Sharing out the kinetic energy in H₁₃¹²⁺ as a capped hexagonal antiprism

Nuclei 1–6 (charge 1) are at height z = 0.25, 0.5 from the z axis, at azimuths 0°, 60°, …, 300°; nuclei 7–12 (charge 1) are at height z = −0.25, 0.5 from the z axis, at azimuths 30°, 90°, …, 330°; nucleus 13 (charge 1) is at (0,0,0.75). They are held fixed. An electron in ℝ³, at distances r₁, …, r₁₃ from them, has H = −½Δ − 1/r₁ − … − 1/r₁₃ in atomic units. How well do fragments of fewer than 13 nuclei bound its ground energy E from below?

Bounds are rounded outwards (lower ones down, upper ones up). Gaps, and the percentages of them closed, come from the printed bounds.

The point group C₆v makes the sites within {1–6} and {7–12} equivalent. The distances are
site | to 1–6 | to 7–12 | to 13
1 | 0.5 (×2), 0.866 (×2), 1 | 0.563 (×2), 0.866 (×2), 1.09 (×2) | 0.707
7 | 0.563 (×2), 0.866 (×2), 1.09 (×2) | 0.5 (×2), 0.866 (×2), 1 | 1.12
13 | 0.707 (×6) | 1.12 (×6) | –

If H is an average of Hamiltonians with charges on fewer sites, E is at least the average of their ground energies, since H's ground state is a trial state for each of these fragments. If each fragment's weight is shared among its images under C₆v, it's enough to match the total charges 6 on {1–6}, 6 on {7–12} and 1 on {13}. Single atoms do best with charge 13 each and the weights 6/13, 6/13 and 1/13, which gives E ≥ −84.5. For more sites, a search with linear programs picks weights, and charges in steps of 1. Beyond pairs it skips some sets of sites, favouring the most spread out. Pairs are certified in spheroidal coordinates, larger fragments by Birman–Schwinger.

With nearest-neighbour pairs:
−½Δ − 6/r₁ − 6/r₂ (sites 0.5 apart) ≥ −32.80, weight 5/12
−½Δ − 7/r₁ − 7/r₁₃ (sites 0.707 apart) ≥ −35.64, weight 1/7
−½Δ − 6/r₇ − 6/r₈ (sites 0.5 apart) ≥ −32.80, weight 1/12
−½Δ − 7/r₇ − 7/r₈ ≥ −41.49, weight 5/14
The charges add up: (5/12)(12) + (1/7)(7) = 6 on {1–6}; (1/12)(12) + (5/14)(14) = 6 on {7–12}; (1/7)(7) = 1 on {13}. So E ≥ −(5/12)(32.80) − (1/7)(35.64) − (1/12)(32.80) − (5/14)(41.49) ≥ −36.31.

With all pairs:
−½Δ − 7/r₁ − 7/r₄ (sites 1 apart) ≥ −31.78, weight 1/14
−½Δ − 6/r₁ − 6/r₉ (sites 1.09 apart) ≥ −23.81, weight 1/3
−½Δ − 7/r₁ − 7/r₉ ≥ −31.11, weight 3/7
−½Δ − 6/r₇ − 6/r₁₃ (sites 1.12 apart) ≥ −23.62, weight 1/6
The charges add up: (1/14)(14) + (1/3)(6) + (3/7)(7) = 6 on {1–6}; (1/3)(6) + (3/7)(7) + (1/6)(6) = 6 on {7–12}; (1/6)(6) = 1 on {13}. So E ≥ −(1/14)(31.78) − (1/3)(23.81) − (3/7)(31.11) − (1/6)(23.62) ≥ −27.48.

With triples:
−½Δ − 4/r₁ − 4/r₃ − 4/r₁₀ (sites 0.866, 1.09, 0.866 apart) ≥ −18.51, weight 1/4
−½Δ − 5/r₁ − 5/r₃ − 5/r₁₀ ≥ −25.19, weight 1/3
−½Δ − 4/r₁ − 4/r₈ − 4/r₁₀ (sites 0.866, 1.09, 0.866 apart) ≥ −18.51, weight 1/6
−½Δ − 4/r₇ − 4/r₁₀ − 4/r₁₃ (sites 1, 1.12, 1.12 apart) ≥ −16.81, weight 1/4
The charges add up: (1/4)(8) + (1/3)(10) + (1/6)(4) = 6 on {1–6}; (1/4)(4) + (1/3)(5) + (1/6)(8) + (1/4)(8) = 6 on {7–12}; (1/4)(4) = 1 on {13}. So E ≥ −(1/4)(18.51) − (1/3)(25.19) − (1/6)(18.51) − (1/4)(16.81) ≥ −20.32.

With quadruples:
−½Δ − 3/r₁ − 3/r₃ − 4/r₁₀ − 3/r₁₃ (sites 0.866, 1.09, 0.707, 0.866, 0.707, 1.12 apart) ≥ −19.00, weight 5/23
−½Δ − 3/r₁ − 3/r₄ − 3/r₈ − 3/r₁₁ (sites 1, 0.866, 0.866, 0.866, 0.866, 1 apart) ≥ −16.83, weight 13/23
−½Δ − 4/r₁ − 4/r₄ − 4/r₈ − 4/r₁₁ ≥ −24.13, weight 3/23
−½Δ − 3/r₁ − 4/r₈ − 4/r₁₀ − 4/r₁₃ (sites 0.866, 1.09, 0.707, 0.866, 1.12, 1.12 apart) ≥ −21.63, weight 2/23
The charges add up: (5/23)(6) + (13/23)(6) + (3/23)(8) + (2/23)(3) = 6 on {1–6}; (5/23)(4) + (13/23)(6) + (3/23)(8) + (2/23)(8) = 6 on {7–12}; (5/23)(3) + (2/23)(4) = 1 on {13}. So E ≥ −(5/23)(19.00) − (13/23)(16.83) − (3/23)(24.13) − (2/23)(21.63) ≥ −18.68.

All 13 nuclei together, with 14 Sturmian shells each, give −17.5271 ≤ E ≤ −17.5241 in 3.5 s. Gaps are measured from −17.5241.
fragments | site sets tried | lower | gap/(−E) | previous gap closed | added time
atoms | 3 | −84.5 | 382% | – | –
nearest-neighbour pairs | 3 | −36.31 | 107% | 72% | 0.5 s
all pairs | 11 | −27.48 | 57% | 47% | 1.2 s
triples | 7 | −20.32 | 16% | 72% | 21 s
quadruples | 6 | −18.68 | 6.6% | 59% | 27 s

By weight, the chosen pairs are 1.09 apart, against 0.815 over all 78 pairs. Searching again without one pair and its equivalents takes −27.48 to −28.16 for {7,13}, −27.98 for {1,9} and −27.58 for {1,4}. The pair bound lets each fragment choose its own state, with these uncertified moments:
state | ⟨−½Δ⟩ | ⟨1/r⟩ at 1–6 | ⟨1/r⟩ at 7–12 | ⟨1/r⟩ at 13
{1,4}, charges 7, 7 | 23.3 | 3.93 | – | –
{1,9}, charges 6, 6 | 16.8 | 3.39 | 3.39 | –
{1,9}, charges 7, 7 | 23.7 | 3.91 | 3.91 | –
{7,13}, charges 6, 6 | 17.0 | – | 3.38 | 3.38
all 13 | 3.6 | 1.69 | 1.60 | 1.36
On average they pay 20.3 of kinetic energy for 47.8 of attraction, where the real state pays 3.6 for 21.1.